Which excitation classes a density-matrix bound needs: formaldazine (H₂CNNCH₂) with N1–N2 at 1.8 Å, (6e, 6o)

The model geometry is C2, with these bond lengths in Å: C1–N1, C2–N2 1.26; N1–N2 1.27; C1–H1, C2–H3 1.09; C1–H2, C2–H4 1.08. Angles: N2–N1–C1 132°, H1–C1–N1 124°, H2–C1–N1 118°. Dihedrals: C2–N2–N1–C1 102°, N2–N1–C1–H1 −10°, H2–C1–N1–N2 169°. From there N1–N2 is set to 1.8 Å, the pieces moving rigidly. H is the Coulomb Hamiltonian of 6 electrons in the 6 natural orbitals of a ¹A CASSCF/6-31G solution, with 12 inner orbitals (6 a, 6 b) kept full. This finite model is defined by its integrals in double precision, and its lower bounds say nothing about the continuum.

Orbitals (C2 labels; main atomic weights):
1 (a): π(C–N); N 2p 54%, C 2p 46%
2 (b): π(C–N); N 2p 52%, C 2p 48%
3 (a): σ(N1–N2); N 2p 91%
4 (b): σ*(N1–N2); N 2p 83%, N 2s 11%
5 (a): π*(C–N); C 2p 53%, N 2p 47%
6 (b): π*(C–N); C 2p 52%, N 2p 48%

The determinant Φ with occupations |222000⟩ lies at −186.6944 hartree. E is H's lowest singlet eigenvalue, in millihartree (mEh) from there, and −E will be called the correlation energy. If operators are sorted by whether each index is filled or empty in Φ, which classes tighten the lower bound?

Energy bounds are rounded outwards (lower ones down, upper ones up). The gaps and percentages that follow come from the printed numbers.

⟨H⟩ is linear in the one- and two-electron density matrices (the moments), so its minimum under conditions that every state obeys is a lower bound, here certified in interval arithmetic. The minimizing moments are called the optimum. With annihilators a, occupations n = a†a and their total N, ⟨B†B⟩ ≥ 0 for any linear combination B of monomials aa (D), a†a† (Q) or a†a (G). For aaa (T1) or a†aa (T2), the three-electron terms cancel in ⟨B†B + BB†⟩ ≥ 0. The moments are spin-invariant, and obey the sum rules ⟨X(N − 6)⟩ = ⟨XS_z⟩ = 0 for X = 1 or a†a.

Full CI (92 ¹A functions) gives a state Ψ with the leading weights |222000⟩ 0.836, |220200⟩ 0.059, |112011⟩ 0.041, |202002⟩ 0.011, |022020⟩ 0.011, |202020⟩ 0.0098 and occupations 1.900, 1.899, 1.853, 0.147, 0.101, 0.101. Ψ proves E ≤ −139.115 and is numerically exact, so a lower bound's gap to that is its own slack. DQG gives E ≥ −145.81 in 0.07 s, a gap of 6.695 mEh, or 4.8% of the correlation energy.

Write o for an annihilator on the filled orbitals 1, 2 and 3, and v for one on the empty 4, 5 and 6. The column Φ has ⟨B†B⟩, or ⟨B†B + BB†⟩, in Φ for a monomial B on distinct spin orbitals. Moments are uncertified. Barring one class of monomials from the B of DQG gives:
class | monomials | Φ | E ≥ without it | factor on the gap
oo (D) | C(6,2) = 15 | 1 | −149.04 | ×1.48
ov (D) | 6×6 = 36 | 0 | −147.08 | ×1.19
vv (D) | C(6,2) = 15 | 0 | −149.05 | ×1.48
o†o† (Q) | C(6,2) = 15 | 0 | −147.81 | ×1.30
o†v† (Q) | 6×6 = 36 | 0 | −146.56 | ×1.11
v†v† (Q) | C(6,2) = 15 | 1 | −147.81 | ×1.30
o†o (G) | 6×6 = 36 | 0 | −579 | ×65.7
o†v (G) | 6×6 = 36 | 0 | −474 | ×50.0
v†o (G) | 6×6 = 36 | 1 | −399 | ×38.8
v†v (G) | 6×6 = 36 | 0 | −622 | ×72.1

Without vv, the optimum violates D, for example on orbitals 3 [σ(N1–N2)], 4 [σ*(N1–N2)] and 6 [π*(C–N)]. Take B₁ = a₃↓a₃↑, B₂ = a₄↓a₄↑ and B₃ = a₆↓a₆↑.
rounded mean of | Ψ | optimum
B₁†B₁ = n₃↑n₃↓ | 0.920 | 0.920
B₂†B₂ = n₄↑n₄↓ | 0.067 | 0.077
B₃†B₃ = n₆↑n₆↓ | 0.025 | 0.022
B₁†B₂ = a†₃↑a†₃↓a₄↓a₄↑ | −0.247 | −0.259
B₁†B₃ = a†₃↑a†₃↓a₆↓a₆↑ | −0.008 | −0.043
B₂†B₃ = a†₄↑a†₄↓a₆↓a₆↑ | 0.003 | −0.020
For B = B₁ + 3B₂ + 2B₃, the last column gives ⟨B†B⟩ = 0.920 + 9×0.077 + 4×0.022 − 6×0.259 − 4×0.043 − 12×0.020 = −0.265, against 0.145 in Ψ.

Without o†o†, the optimum violates Q, for example on orbitals 1, 2 [π(C–N)] and 5, 6 [π*(C–N)]. Take B₁ = a†₅↑a†₆↓ and B₂ = a†₁↑a†₂↓.
rounded mean of | Ψ | optimum
B₁†B₁ = (1−n₅↑)(1−n₆↓) = 1 − n₅↑ − n₆↓ + n₅↑n₆↓ | 0.924 | 0.920
B₂†B₂ = (1−n₁↑)(1−n₂↓) = 1 − n₁↑ − n₂↓ + n₁↑n₂↓ | 0.025 | 0.003
B₁†B₂ = a₆↓a₅↑a†₁↑a†₂↓ = a†₁↑a†₂↓a₆↓a₅↑ | −0.109 | −0.115
In the last column the cross term's size exceeds the Cauchy–Schwarz limit √(0.920×0.003) = 0.053. For B = B₁ + 6B₂, ⟨B†B⟩ = 0.920 + 36×0.003 − 12×0.115 = −0.352, against 0.516 in Ψ.

Without v†v, the optimum violates G, for example on orbitals 3 [σ(N1–N2)], 4 [σ*(N1–N2)] and 5, 6 [π*(C–N)]. Take B₁ = a†₅↑a₃↓ and B₂ = a†₆↑a₄↓.
rounded mean of | Ψ | optimum
B₁†B₁ = n₃↓(1−n₅↑) = n₃↓ − n₃↓n₅↑ | 0.882 | 0.128
B₂†B₂ = n₄↓(1−n₆↑) = n₄↓ − n₄↓n₆↑ | 0.067 | −0.015
B₁†B₂ = a†₃↓a₅↑a†₆↑a₄↓ = −a†₃↓a†₆↑a₅↑a₄↓ | 0.000 | −0.462
The last column's −0.015 for B₂ is already impossible, and the cross term makes it worse. For B = B₁ + B₂, ⟨B†B⟩ = 0.128 − 0.015 − 2×0.462 = −0.811, against 0.949 in Ψ.

Now add one three-index class to DQG. An eigenvalue is the least value of a condition's mean square over B with coefficients of norm 1, here at the DQG optimum (– if above −10⁻⁵).
class | monomials | Φ | eigenvalue | E ≥ | gap closed
ooo (T1) | C(6,3) = 20 | 1 | – | −145.81 | 0%
oov (T1) | C(6,2)×6 = 90 | 0 | −0.011 | −142.06 | 56%
ovv (T1) | 6×C(6,2) = 90 | 0 | −0.012 | −142.15 | 55%
vvv (T1) | C(6,3) = 20 | 1 | – | −145.81 | 0%
o†oo (T2) | 6×C(6,2) = 90 | 0 | −0.0025 | −145.72 | 1.3%
o†ov (T2) | 6×6×6 = 216 | 0 | −0.016 | −141.81 | 60%
o†vv (T2) | 6×C(6,2) = 90 | 1 | – | −145.81 | 0%
v†oo (T2) | 6×C(6,2) = 90 | 1 | – | −145.81 | 0%
v†ov (T2) | 6×6×6 = 216 | 0 | −0.015 | −141.85 | 59%
v†vv (T2) | 6×C(6,2) = 90 | 0 | −0.0018 | −145.72 | 1.3%

Within o†ov, the DQG optimum violates T2, for example on orbitals 2 [π(C–N)], 3 [σ(N1–N2)], 4 [σ*(N1–N2)] and 5 [π*(C–N)]. Take B₁ = a†₂↓a₅↑a₃↑ and B₂ = a†₃↓a₄↑a₃↑ (braces are anticommutators).
rounded mean of | Ψ | DQG
{B₁†, B₁} = (1−n₂↓)n₃↑n₅↑ + n₂↓(1−n₃↑)(1−n₅↑) = n₂↓ − n₂↓n₃↑ − n₂↓n₅↑ + n₃↑n₅↑ | 0.088 | 0.078
{B₂†, B₂} = n₃↑(1−n₃↓)n₄↑ + (1−n₃↑)n₃↓(1−n₄↑) | 0.005 | 0.000
{B₁†, B₂} = −[n₃↑ + (1−n₃↑)]a†₃↓a†₅↑a₄↑a₂↓ = −a†₃↓a†₅↑a₄↑a₂↓ | 0.015 | 0.025
In the last column B₂ has a mean square of about zero, which by Cauchy–Schwarz leaves no room for such a cross term. For B = B₁ − 2B₂, ⟨B†B + BB†⟩ = 0.078 + 4×0.000 − 4×0.025 = −0.022, against 0.048 in Ψ. Alone, this 2×2 block gives E ≥ −145.32, closing 7.3% of the gap.

Two classes in the same B also bring their cross terms. The best six of the 21 pairs within T1 or T2:
pair | their separate shares | E ≥ | gap closed
o†ov with v†ov | 60% and 59% | −141.15 | 70%
oov with ovv | 56% and 55% | −141.35 | 67%
o†oo with v†ov | 1.3% and 59% | −141.54 | 64%
o†ov with v†vv | 60% and 1.3% | −141.56 | 63%
o†vv with v†ov | 0% and 59% | −141.59 | 63%
o†ov with v†oo | 60% and 0% | −141.59 | 63%

Across o†ov and v†ov, the DQG optimum violates T2, for example on orbitals 1, 2 [π(C–N)], 3 [σ(N1–N2)], 4 [σ*(N1–N2)] and 6 [π*(C–N)]. Take B₁ = a†₂↓a₄↑a₁↑, B₂ = a†₆↓a₄↑a₃↑ and B₃ = a†₂↓a₄↑a₃↑.
rounded mean of | Ψ | DQG
{B₁†, B₁} = n₁↑(1−n₂↓)n₄↑ + (1−n₁↑)n₂↓(1−n₄↑) = n₂↓ − n₁↑n₂↓ + n₁↑n₄↑ − n₂↓n₄↑ | 0.025189 | 0.027217
{B₂†, B₂} = n₃↑n₄↑(1−n₆↓) + (1−n₃↑)(1−n₄↑)n₆↓ | 0.002448 | 0.001860
{B₃†, B₃} = (1−n₂↓)n₃↑n₄↑ + n₂↓(1−n₃↑)(1−n₄↑) | 0.002035 | 0.000141
{B₁†, B₂} = [n₄↑ + (1−n₄↑)]a†₁↑a†₆↓a₃↑a₂↓ = a†₁↑a†₆↓a₃↑a₂↓ | 0.000034 | −0.000103
{B₁†, B₃} = [(1−n₂↓)n₄↑ − n₂↓(1−n₄↑)]a†₁↑a₃↑ = −(n₂↓ − n₄↑)a†₁↑a₃↑ | −0.003762 | −0.001941
{B₂†, B₃} = −[n₃↑n₄↑ − (1−n₃↑)(1−n₄↑)]a†₂↓a₆↓ = (1 − n₃↑ − n₄↑)a†₂↓a₆↓ | −0.000038 | 0.000181
For B = B₁ − B₂ + 12B₃, the last column gives ⟨B†B + BB†⟩ = 0.027217 + 0.001860 + 144×0.000141 + 2×0.000103 − 24×0.001941 − 24×0.000181 = −0.001341, against 0.231233 in Ψ. Alone, this 3×3 block gains next to nothing.

Across oov and ovv, the DQG optimum violates T1, for example on orbitals 1 [π(C–N)], 3 [σ(N1–N2)], 4 [σ*(N1–N2)] and 5 [π*(C–N)]. Take B₁ = a₅↑a₄↓a₁↑ and B₂ = a₄↓a₃↑a₁↑.
rounded mean of | Ψ | DQG
{B₁†, B₁} = n₁↑n₄↓n₅↑ + (1−n₁↑)(1−n₄↓)(1−n₅↑) = 1 − n₁↑ − n₄↓ − n₅↑ + n₁↑n₄↓ + n₁↑n₅↑ + n₄↓n₅↑ | 0.02396 | 0.02359
{B₂†, B₂} = n₁↑n₃↑n₄↓ + (1−n₁↑)(1−n₃↑)(1−n₄↓) | 0.00198 | −0.00002
{B₁†, B₂} = −[n₁↑n₄↓ − (1−n₁↑)(1−n₄↓)]a†₅↑a₃↑ = (1 − n₁↑ − n₄↓)a†₅↑a₃↑ | 0.00020 | −0.00150
The last column's −0.00002 for B₂ is already impossible, and the cross term makes it worse. For B = B₁ + 10B₂, ⟨B†B + BB†⟩ = 0.02359 − 100×0.00002 − 20×0.00150 = −0.00841, against 0.22596 in Ψ. Alone, this 2×2 block gains next to nothing.

From the best pair, classes are added according to the eigenvalue that they expose at the last optimum.
added | eigenvalue | spin-adapted operators | E ≥ | gap over −E | DQG gap closed | seconds
o†ov, v†ov | −0.016 | 162 | −141.15 | 1.5% | 70% | 0.4
v†oo | −0.0011 | 198 | −140.866 | 1.3% | 74% | 0.3
v†vv | −0.0017 | 234 | −140.005 | 0.64% | 87% | 0.3
o†oo | −0.00043 | 270 | −139.715 | 0.43% | 91% | 0.4
o†vv | −0.00029 | 306 | −139.618 | 0.36% | 92% | 0.4
ooo, oov, ovv, vvv | not calculated | 396 | −139.615 | 0.36% | 93% | 0.9

With 41% of the operators, o†ov and v†ov bring 75% of what all of T1 and T2 bring.